The lowest band of an electron near a hard edge in a reversing magnetic field

H = −∂²/∂x² + (−i∂/∂y − A(x))² + V(x) acts in the continuum half-plane, with ψ = 0 at x = 0. The field B = A′ is −2 for 0 < x < 2, −0.5 for 2 < x < 3.5 and 1 for x > 3.5, and A(0) = 0. V is −0.5 for 0 < x < 2, and otherwise 0. Enclose E, the bottom of the spectrum.

Bounds are rounded outwards (lower ones down, upper ones up), and the parabolas' minima are rounded down. Gaps come from the printed numbers.

Here A = −2x, −½x − 3 and x − 8.25 in turn. For ψ = e^(iky)f(x), the potential for f is (A − k)² + V, with lowest level E(k). The commutator of the two velocities gives H ≥ −B + V ≥ −1. Keeping some kinetic energy, H ≥ −0.9975∂²/∂x² + 0.05B + V, a potential with steps −0.6, −0.025 and 0.05 whose spectrum starts above 0.035.

From above, take f = −6 + 7x − x² on 1 < x < 6, and 0 elsewhere.
x | ∫f² | ∫f′² | ∫Af² | ∫A²f²
1 to 2 | 181/30 | 49/3 | −209/10 | 2568/35
2 to 3.5 | 921/20 | 9/2 | −260769/1280 | ≈903.242
3.5 to 6 | 625/12 | 125/6 | −79375/384 | 4489375/5376
The best k is ⟨A⟩ ≈ −4.14078, with energy 0.4000 + 17.3922 − 17.1461 − 0.0290 (the last from V), so E ≤ 0.618.

Outside −7.25 ≤ k ≤ 2.5, |A − k| ≥ 2.5 for 0 ≤ x ≤ 3.5. Any zero of A − k then has 2.5 magnetic lengths of uniform field on each side. Cut out with Neumann ends, that oscillator starts above 0.98|B|, and the potential is higher everywhere else, so E(k) ≥ 0.98. In between, E(k) − k² is a minimum of functions linear in k, so it's concave and lies above its chords. Fine step potentials bound E(k) at each node:
k | E(k) ≥ | parabola below E back to the last node (rounded) | its minimum
−7.25 | 8.719 | – | –
−4.6 | 0.638 | k² + 8.8006k + 19.9606 | 0.638 at −4.6
−4.2 | 0.511 | k² + 8.4825k + 18.4975 | 0.509 at −4.24
−4 | 0.534 | k² + 8.3150k + 17.7940 | 0.509 at −4.16
−3.8 | 0.604 | k² + 8.1500k + 17.1340 | 0.534 at −4
−3.1 | 0.950 | k² + 7.3943k + 14.2623 | 0.593 at −3.70
−2 | 0.999 | k² + 5.1445k + 7.2881 | 0.671 at −2.57
−1 | 0.999 | k² + 3.0000k + 2.9990 | 0.749 at −1.50
0 | 0.999 | k² + 1.0000k + 0.9990 | 0.749 at −0.50
1.2 | 0.999 | k² − 1.2000k + 0.9990 | 0.639 at 0.60
2.5 | 0.999 | k² − 3.7000k + 3.9990 | 0.576 at 1.85
The weakest stretch, −4.2 to −4, gives E ≥ 0.509.

Finite elements at k = −4.188 give E ≤ 0.510952. Adding nodes where the bound is weakest, with each E(k) bounded to five places:
nodes | weakest k | lower | gap/max abs(B) | seconds
2 | −1.98 | −20 | 10 | 0.5
4 | −3.89 | −2.6 | 1.6 | 0.8
7 | −1.00 | −0.01 | 0.26 | 1
11 | −4.16 | 0.5092 | 8.8e-4 | 2
14 | −4.18 | 0.510864 | 4.4e-5 | 2
With 14 nodes, the parabolas stay above the unrounded upper bound outside [−4.2, −4.16], so any minimizing k lies there.

At k = −4.188, ⟨x⟩ ≈ 3.24, ⟨(A − k)²⟩ ≈ 0.233 and E″ ≈ 1.4, and the regions hold 0.0894, 0.5215 and 0.3891 of the state (uncertified). The band dips at least 0.489 below the bulk Landau level 1.